Quantum Max Cut on a graph with 9 vertices and 16 edges

On 9 qubits, hᵢⱼ = (1 − SWAPᵢⱼ)/2 projects on a singlet. Bound the top eigenvalue λ of Σ hᵢⱼ over the 16 edges 1–2, 1–5, 2–3, 2–5, 2–8, 3–4, 3–5, 3–7, 4–5, 5–6, 5–7, 5–8, 5–9, 6–7, 7–8, 8–9.

Bounds are rounded outwards (lower ones down, upper ones up). Percentages come from the printed bounds, and the share of λ that the matching achieves is rounded down.

Any state's score bounds λ from below. A maximum cut, {1,3,4,6,8,9} | {2,5,7}, misses 2–5, 3–4, 5–7, 8–9, and scores 12/2 as a product state. Singlets on the matching 2–8, 3–4, 5–9, 6–7 leave 1/4 on the other edges, and score 4 + 12/4 = 7.

From above, a star of d edges has Σh ≤ (d+1)/2, so the positive parts of 2⟨h⟩ − 1 form a fractional matching. Its dual, yᵢ + yⱼ ≥ 1 with y = 1/2 on every vertex, gives λ ≤ (16 + 4.5)/2 = 10.25.

Squares of Hermitian operators are nonnegative, and expand by h² = h and {hᵢⱼ, hᵢₖ} = (hᵢⱼ + hᵢₖ − hⱼₖ)/2. Images are under the 8 symmetries generated by (3 8)(4 9) and (1 4)(2 3)(6 9)(7 8).
  (7 − 3(h₁₂ + h₂₃ + h₂₈) − 2h₂₅)² = 49 − 21(h₁₂ + h₂₃ + h₂₈) − 15h₂₅ − 4.5(h₁₃ + h₁₈ + h₃₈) − 3(h₁₅ + h₃₅ + h₅₈), weight 5, 4 images
  (5 − 2(h₁₅ + h₄₅ + h₅₆ + h₅₉))² = 25 − 10(h₁₅ + h₄₅ + h₅₆ + h₅₉) − 2(h₁₄ + h₁₆ + h₁₉ + h₄₆ + h₄₉ + h₆₉), weight 9
  (3 − 2(h₁₂ + h₁₅ + h₂₅))² = 9 − 6(h₁₂ + h₁₅ + h₂₅), weight 18, 4 images
The weighted sum is ≥ 0, with constant 4×5×49 + 9×25 + 4×18×9 = 1853. Dropping non-edges, each coefficient of −h should reach 213:
  1–2, 3–4, 6–7, 8–9: 5×21 + 18×6 = 213
  1–5, 4–5, 5–6, 5–9: 5×3 + 9×10 + 18×6 = 213
  2–3, 2–8, 3–7, 7–8: 2×5×21 = 210, short by 3 each
  2–5, 3–5, 5–7, 5–8: 5×15 + 2×5×3 + 18×6 = 213
Since h ≤ 1, λ ≤ (1853 + 12)/213 < 8.7559.

Diagonalization certifies 8.03195 ≤ λ ≤ 8.03196. Measured from the lower end, the stars are 28% off and these squares 9.0%. At level k of a hierarchy, a semidefinite program finds the best sum of squares of degree-k polynomials in Paulis or swaps:
  Pauli level 1 (9 moments): λ ≤ 11.2722, 40% off
  swap level 1 (73 moments): λ ≤ 8.2351, 2.5% off
  Pauli level 2 (73 moments): λ ≤ 8.1066, 0.93% off
  swap level 1 plus products of two edges (193 moments, 0.2 s): λ ≤ 8.03196, <0.001% off

Uncertified ⟨h⟩ at swap level 1 (in brackets, the top eigenstate), for one edge of each symmetry class: 0.68 (0.66) on 1–2, 0.53 (0.49) on 1–5, 0.60 (0.60) on 2–3, 0.25 (0.26) on 2–5.

Total spin 9/2 scores 0. For each lower total spin S, the top eigenvalue, and its bound from swap level 1 with ⟨hS²⟩ = S(S+1)⟨h⟩ imposed:
  S = 7/2, irrep [8,1], dimension 9 − 1 = 8: 4.5; bound 4.501
  S = 5/2, irrep [7,2], dimension 36 − 9 = 27: x/2 ≈ 6.618, where x² − 22x + 116 = 0; bound 6.619
  S = 3/2, irrep [6,3], dimension 84 − 36 = 48: x/2 ≈ 7.846, where x⁴ − 48x³ + 850x² − 6576x + 18725 = 0; bound 7.911
  S = 1/2, irrep [5,4], dimension 126 − 84 = 42: x/2 ≈ 8.032, where x⁴ − 48x³ + 848x² − 6536x + 18552 = 0; bound 8.195
Only S = 1/2 has a bound reaching λ.

By the printed squares alone, the matching achieves 7/8.7559 ≥ 79.9% of λ.